Completing the square for H₉⁸⁺ as a centred square antiprism

Nucleus 1 (charge 1) is at (0,0,0); nuclei 2–5 (charge 1) are at height z = 1.2, 0.84 from the z axis, at azimuths 0°, 90°, 180° and 270°; nuclei 6–9 (charge 1) are at height z = −1.2, 0.84 from the z axis, at azimuths 45°, 135°, 225° and 315°. They are held fixed. An electron in ℝ³, at distances r₁, …, r₉ from them, has H = −½Δ − 1/r₁ − … − 1/r₉ in atomic units. We bound its ground energy E from below by an inequality that holds point by point.

Bounds are rounded outwards (lower ones down, upper ones up). Gaps, and the percentages of them closed, come from the printed numbers.

For any real vector field F, ‖∇ψ + Fψ‖² ≥ 0 shows that E is at least the infimum of W = V + ½div F − ½|F|², V being H's potential. With unit vectors uᵢ pointing away from the nuclei, div uᵢ = 2/rᵢ. So F = u₁ + u₂ + u₃ + u₄ + u₅ + u₆ + u₇ + u₈ + u₉ cancels V exactly, but reaches |F| = 9 far away and proves only E ≥ −40.5.

The point group D₄d makes the sites within {2–9} equivalent. The distances are
site | to 1 | to 2–9
1 | – | 1.46 (×8)
2 | 1.46 | 1.19 (×2), 1.68, 2.48 (×2), 2.86 (×2)

Keep those cusps but let F = Σ fᵢuᵢ weaken with tᵢ = rᵢ/(rᵢ + 1.5). Then V + ½div F = Σ [(fᵢ − Zᵢ)/rᵢ + ½uᵢ·∇fᵢ], Zᵢ being the charges. Tuning the coefficients, and then searching among round ones nearby, gives
f₁ = 1 − 0.5t₁ + 0.8t₁² + 1.9t₁(t₂+t₃+t₄+t₅+t₆+t₇+t₈+t₉),
f₂ = 1 − 2.3t₂ − 2.5t₂² + 0.8t₂t₁ + 0.1t₂(t₃+t₅) − 0.9t₂(t₆+t₉) + 1.4t₂(t₇+t₈),
and the others by symmetry. Far away every t is 1, so Σ fᵢ = 16.5 + 8×(−1.8) = 2.1 and W = −2.205. At some nearer points, in floating point, with W from the two rounded columns before it:
point | all tᵢ | all fᵢ | V + ½div F | ½F² | W
midway 2–3 | 0.47 0.28 0.28 0.47 0.47 0.62 0.64 0.65 0.64 | 4.57 0.47 0.47 −0.14 −0.14 −0.56 −0.91 −1.26 −0.91 | −5.269 | 0.602 | −5.871
midway 1–2 | 0.33 0.33 0.43 0.48 0.43 0.56 0.59 0.59 0.56 | 3.39 0.30 −0.04 −0.28 −0.04 −0.53 −0.86 −0.86 −0.53 | −5.588 | 0.334 | −5.922
midway 2–4 | 0.44 0.36 0.36 0.36 0.36 0.63 0.63 0.63 0.63 | 4.27 0.23 0.23 0.23 0.23 −0.91 −0.91 −0.91 −0.91 | −5.727 | 0.360 | −6.087
midway 2–6 | 0.34 0.45 0.50 0.57 0.55 0.45 0.55 0.57 0.50 | 3.60 −0.07 −0.29 −0.72 −0.56 −0.07 −0.56 −0.72 −0.29 | −4.776 | 1.321 | −6.097
midway 2–7 | 0.18 0.49 0.47 0.51 0.52 0.47 0.49 0.52 0.51 | 2.27 −0.34 −0.24 −0.47 −0.56 −0.24 −0.34 −0.56 −0.47 | −4.905 | 0.863 | −5.768
At a nucleus W stays finite, but can depend on the direction of approach: −4.82 at 1 and −5.70 ± 0.34 at 2. The lowest value that a search finds is −6.103, at the distances 1.0, 0.86, 0.86, 0.86, 0.86, 2.4, 2.4, 2.4, 2.4 from the nuclei. Points prove nothing between them, so interval arithmetic covers space, up to symmetry, with about 100000 boxes, and proves W ≥ −6.11 in all of them and beyond. Hence E ≥ −6.11.

W is concave in the coefficients, so tuning them is a convex problem. The proved floors below come from unrounded coefficients, tuned with a penalty on their size and a margin far away to spare boxes; the last column is the optimum without those, on sample points and uncertified. If ten million boxes give no proof, the penalty is raised, and the table counts only the last try. Gaps are measured from the top of −5.8844 ≤ E ≤ −5.8827, which 18 Sturmian shells give in 2.8 s.
terms in fᵢ | coefficients | E ≥ | gap/(−E) | boxes | time | optimum
tᵢ | 2 | −7.66 | 30% | 2000 | 0.4 s | −7.61
up to tᵢ² | 4 | −7.31 | 24% | 30000 | 0.4 s | −7.27
up to tᵢ⁴ | 8 | −6.3 | 7.1% | 400000 | 1.2 s | −6.27
up to tᵢ², tᵢtⱼ | 10 | −6.01 | 2.2% | 300000 | 4.4 s | −5.99
up to tᵢ³, tᵢtⱼ | 12 | −5.977 | 1.6% | 1000000 | 14 s | −5.974
up to tᵢ⁴, tᵢtⱼ, tᵢ²tⱼ, tᵢtⱼ² | 26 | −5.927 | 0.75% | 2000000 | 17 s | −5.899

From the optimum −7.27, two more powers of tᵢ close 72% of the gap, and the products tᵢtⱼ instead close 92%. In the second row, 75% of the optimum's Lagrange multipliers sit within 0.075 of {2–9}, where W swings over −5.77 ± 1.50 with the direction. With the products that swing is ± 0.15. Leaving out one product and its symmetric partners widens the fourth row's optimal gap by under a fifth for t₁t₂ (1.46 apart), t₂t₃ (1.19 apart), t₂t₄ (1.68 apart), t₂t₆ (2.48 apart) or t₂t₇ (2.86 apart).